Dicke model of 10 + 50 qubits with a direct dipole coupling

Qubits with Pauli matrices X, Y, Z form groups of N = 10 and 50, and Σₛ sums over group s. They couple to an untruncated mode through q = a + a† and yₛ = ΣₛXᵢ/√Nₛ. In units of a's quantum,
H = a†a + 0.75Σ₁Zᵢ + Σ₂Zᵢ + 0.3qy₁ + 0.6qy₂ + 0.25y₁y₂.
Enclose the ground energy E over all spin sectors, and ⟨q²⟩.

Bounds and percentage ranges are rounded outwards (lower ends down, upper ends up), and product states' energies are rounded up. Gaps and percentage errors come from the printed numbers.

With |A|² = A†A, a†a = |a − a†|²/4 + q²/4 − 1/2, so the commuting coordinates x = (q, y₁, y₂) have the potential xᵀKx/4, with K = [1, 0.6, 1.2; 0.6, 0, 0.5; 1.2, 0.5, 0]. The qubits' splittings are Δ = 1.5, 2. If each group were an oscillator (Holstein–Primakoff), the squared frequencies would be the eigenvalues of diag(1, 1.5, 2)(K + diag(0, 1.5, 2)), so z³ − 7.25z² + 11.08z − 1.77 = 0 and z ≈ 0.181, 1.89, 5.18. The unrounded roots estimate E as (Σ√z − 4.5)/2 − 57.5 ≈ −57.71192. A product state with ⟨X⟩ = 0, 0, and each mode in its best Gaussian state, gives E ≤ −57.50000. Ritz's method on 5456 permutation-symmetric states about it gives E ≤ −57.70976, a gain of C ≈ 0.210.

From below, subtract |A|²/4 for one operator A on each mode and each qubit, as if the ground state were a Gaussian in x.
For a: A = (a − a†) + 0.73q + 0.22y₁ + 0.44y₂. Its commutator leaves (0.73 − 1)/2 = −0.135.
For a qubit of group 1: A = −icY + 1.24(X − y₁/√10) + (0.27q + 1.19y₁ + 0.14y₂)/√10. Its own X has the weight 1.24 + (1.19 − 1.24)/10 = 1.235, so c = 1.5/1.235 ≈ 1.214575 makes the commutator supply 0.75Z. In the sum over the group, Σ(X − y/√N)² = N − y² and its cross terms cancel, so the group costs 10(c² + 1.24²)/4 ≤ 7.53199.
For a qubit of group 2: A = −icY + 1.42(X − y₂/√50) + (0.62q + 0.16y₁ + 1.33y₂)/√50. Its own X has the weight 1.42 + (1.33 − 1.42)/50 = 1.4182, so c = 2/1.4182 ≈ 1.4102383, and the cost is 50(c² + 1.42²)/4 ≤ 50.06466.
Let W's rows be the linear forms in x that end each A. What is left of K is
K + diag(0, 1.24², 1.42²) − WᵀW = [0.0098, 0.0189, 0.0164; 0.0189, 0.0475, 0.0238; 0.0164, 0.0238, 0.0343].
That is positive semidefinite, with the nonzero pivots 0.0098, 0.011, 0.0013, so E ≥ −0.135 − 7.53199 − 50.06466 = −57.73165.

With more digits, and with parts of W left out:
restriction | lower bound | gap/C | time
no x in the mode's A (adiabatic) | −58.019 | 1.5 | 10 ms
W diagonal | −58.687 | 4.7 | 10 ms
no q in the qubits' A | −58.071 | 1.7 | 10 ms
no y in the mode's A | −57.786 | 0.36 | 10 ms
no restriction | −57.71073 | 0.0046 | 20 ms
The oscillator estimate is too low by 0.56% to 1.1% of C.

Re-optimized squares give H + 0.01q² ≥ −57.69137 and H − 0.01q² ≥ −57.7319. Subtracting E ≤ −57.70976 and dividing shows 1.839 ≤ ⟨q²⟩ ≤ 2.214 in the ground state, where a's vacuum has 1.

With one thing changed, and C taken afresh in each row:
change | product state's ⟨X⟩ | its energy | oscillator estimate | E | gap/C
mode–qubit couplings × 0.25 | 0, 0 | −57.500000 | −57.526765 | [−57.526718, −57.526703] | 5.6e-4
× 0.5 | 0, 0 | −57.500000 | −57.553745 | [−57.553662, −57.553628] | 6.3e-4
× 0.75 | 0, 0 | −57.50000 | −57.60632 | [−57.60610, −57.60597] | 0.0012
× 1.5 | 0.884, 0.847 | −70.099 | unstable | [−70.399, −70.163] | 3.7
× 2 | 0.974, 0.956 | −110.363 | unstable | [−110.567, −110.381] | 10
each N × 4 | 0, 0 | −230.00000 | −230.21192 | [−230.21163, −230.21136] | 0.0013
each N × 20 | 0, 0 | −1150.000000 | −1150.211923 | [−1150.211874, −1150.211810] | 3.0e-4